Bounds on ground-state correlations in the Kondo lattice model on the trimerized chain at n = 2/3

Spin-½ electrons move on an infinite one-dimensional lattice with sites A, B and C in each cell. Each site i also has a localized spin ½, labelled i′. Each cell's bonds, with the far end's cell offset in brackets, are of two types:
  α (in trimers): A–B, B–C, with t = 1
  β (between trimers): C–A(1), with t = 0.7
Each site has two bonds.

  H = −Σ_bonds t T_ij + Σ_sites J_K S_i·S_i′,

with T_ij = Σ_σ (c†_iσ c_jσ + h.c.), n_i = n_i↑ + n_i↓ and S_i the spin at i. Here J_K = 3. There are n = 2/3 electrons per site, or 2 per cell, and e is the ground-state energy per site. What can be proved about ⟨S(B0)·S(B0′)⟩ and ⟨n(B0)⟩ and about other local means, in any ground state averaged over the translations and point symmetries of H? Sites are named by position, so B1 is site B of cell 1.

Bounds and proved ranges are rounded outwards (lower ends down, upper ends up), and a tiny safety margin can shift even round values. Percentages and ratios come from the printed numbers.

Averaging also over spin rotations changes none of the means bounded here. The state's expectation values (moments) have the given density, and obey four more kinds of constraint. Minimizing and maximizing a mean over all symmetric moments that do so is a semidefinite program, whose dual certifies the range.

Positivity: ⟨O†O⟩ ≥ 0 for every O on one bond, and for all linear combinations of the following. Operators are taken from windows: those of radius 0 to 4, counted in bonds, around the site A0 hold 1, 3, 5, 7 and 9 sites. The largest supplies c_i; {b_i, S_i′ c_i}. That of radius 1 supplies S_i; {n_i, n_i², S_i S_i′}; c_i c_i; c†_i c_j; c_i c_j; ñ_i c_j; S_i c_j; c†_i c_j c_j; S_i S_j; c†_i c_j c_k; S_i c_l. Here a pair i, j is a bond; a triple i, j, k is any three connected sites; l is two bonds from i; ñ_i = n_i − 1; b_iσ = (2n_i,−σ − 1)c_iσ. Adjoints and all spin components are included, and an index may be primed. These involve 843 moments and give e ≥ −1.9393.

Energy: a ground state lies below every trial state. Uncorrelated sites, filled at random so as to minimize just the on-site terms, have energy −1.5. A Fermi sea among frozen local spins (a net spin of 0.09 per site) gives e ≤ −1.1862. Matrix-product states of bond dimension 16 and 40 give e ≤ −1.9011 and −1.9015, the last with Sᶻ = 1/2 per cell. So the moments' energy is held below −1.9015.

Stationarity: ⟨[H, O]⟩ = 0 for every number-conserving O. A search among O of low degree gave 49 independent equations with no new moments, raising the bound to −1.9368. An example follows. We write S_ij = ½ c†_i σ c_j + h.c. (σ being the Pauli matrices).
O = Σ_σ c†_iσ c_jσ − h.c., with i = B1, j = A1, gives after merging equivalent terms
  −2⟨n(A1)⟩ + 2⟨n(B1)⟩ − ⟨T(A1,C1)⟩ + 0.7⟨T(C0,B1)⟩ − 3⟨S(A1′)·S(A1,B1)⟩ + 3⟨S(B1′)·S(A1,B1)⟩ = 0.
From the best trial state's unrounded means these terms are about −1.44, 1.11, 0.08, −0.004, 1.00 and −0.75, which cancel to two decimals. Without stationarity, the moments found at the lowest and highest ⟨S(B0)·S(B0′)⟩ make it 0.39 and −0.20.

Stability: the state is a ground state of H − μN for some chemical potential μ, so ⟨O†[H − μN, O]⟩ ≥ 0. This is imposed for linear combinations of one-site operators from the window of radius 1. Since μ is unknown, they have to conserve N. For Hermitian O it is the sum rule ⟨[O, [H, O]]⟩ ≥ 0, and with d_i = n_i↑ n_i↓ and X_ij = Σ_σ (c†_iσ c_jσ + h.c.) n_i,−σ:
  O = n(B0) gives 2⟨T(A0,B0)⟩ ≥ 0;
  O = d(B0) gives 2⟨X(B0,A0)⟩ ≥ 0;
  O = Sᶻ(B0) gives 0.5⟨T(A0,B0)⟩ − 2⟨S(B0)·S(B0′)⟩ ≥ 0.

The table has the proved ranges as constraints are added, and then as some are weakened again.
constraints | ⟨S(B0)·S(B0′)⟩ | ⟨n(B0)⟩ | seconds
single bonds and energy | −0.714 to 0.019 | 0.124 to 1.097 | 0.2
positivity and energy | −0.616 to −0.194 | 0.362 to 0.890 | 3
+ stationarity | −0.575 to −0.240 | 0.447 to 0.817 | 3
+ stability | −0.575 to −0.240 | 0.447 to 0.817 | 4
all four, with the mean-field ceiling −1.1862 | −0.686 to −0.008 | 0.182 to 1.263 | 3
no energy ceiling | −0.686 to 0.001 | 0.134 to 1.312 | 4
no energy ceiling and no stability | −0.692 to 0.250 | 0.004 to 1.575 | 3
For ⟨S(B0)·S(B0′)⟩, stationarity narrows the range by 21%. With no ceiling it is 2.1 times as wide, and there stability cuts 27% of the range. For ⟨n(B0)⟩, stationarity narrows the range by 30%. With no ceiling it is 3.2 times as wide, and there stability cuts 25% of the range.

With all constraints, the proved ranges are these, beside uncertified values.
mean | bonds apart | proved range | best trial state | mean field
⟨n(B0)⟩ | 0 | 0.447 to 0.817 | 0.557 | 0.710
⟨n(A0)⟩ | 0 | 0.591 to 0.777 | 0.721 | 0.645
⟨d(A0)⟩ | 0 | 0.003 to 0.027 | 0.010 | 0.056
⟨d(B0)⟩ | 0 | 0.000 to 0.045 | 0.012 | 0.102
⟨T(C0,A1)⟩ | 1 | 0.282 to 0.675 | 0.388 | 0.691
⟨T(A0,B0)⟩ | 1 | 0.543 to 0.738 | 0.650 | 1.095
⟨T(C0,B1)⟩ | 2 | −0.229 to 0.184 | −0.006 | 0.321
⟨S(B0)·S(B0′)⟩ | 0 | −0.575 to −0.240 | −0.357 | −0.077
⟨S(A0)·S(A0′)⟩ | 0 | −0.557 to −0.389 | −0.511 | −0.109
⟨S(C0)·S(A1)⟩ | 1 | −0.053 to 0.027 | −0.009 | −0.090
⟨S(A0′)·S(B0′)⟩ | 1 | −0.081 to 0.132 | 0.088 | −0.038
⟨S(A0)·S(B0)⟩ | 1 | −0.049 to 0.021 | −0.011 | −0.109
⟨S(C0′)·S(A1′)⟩ | 1 | −0.204 to 0.141 | 0.025 | −0.239
⟨n(C0) n(A1)⟩ | 1 | 0.169 to 0.630 | 0.486 | 0.353
⟨n(A0) n(B0)⟩ | 1 | 0.199 to 0.434 | 0.281 | 0.273
⟨n(C0) n(B1)⟩ | 2 | 0.198 to 0.612 | 0.395 | 0.444

The sign of the spin correlation is antiferromagnetic for ⟨S(B0)·S(B0′)⟩ and ⟨S(A0)·S(A0′)⟩, and left open for ⟨S(C0)·S(A1)⟩, ⟨S(A0′)·S(B0′)⟩, ⟨S(A0)·S(B0)⟩ and ⟨S(C0′)·S(A1′)⟩. The ranges exclude the mean-field value of 10 of these means. The energy itself is known to 8.8% of the 0.4015 gained over the uncorrelated sites: −1.9368 ≤ e ≤ −1.9015.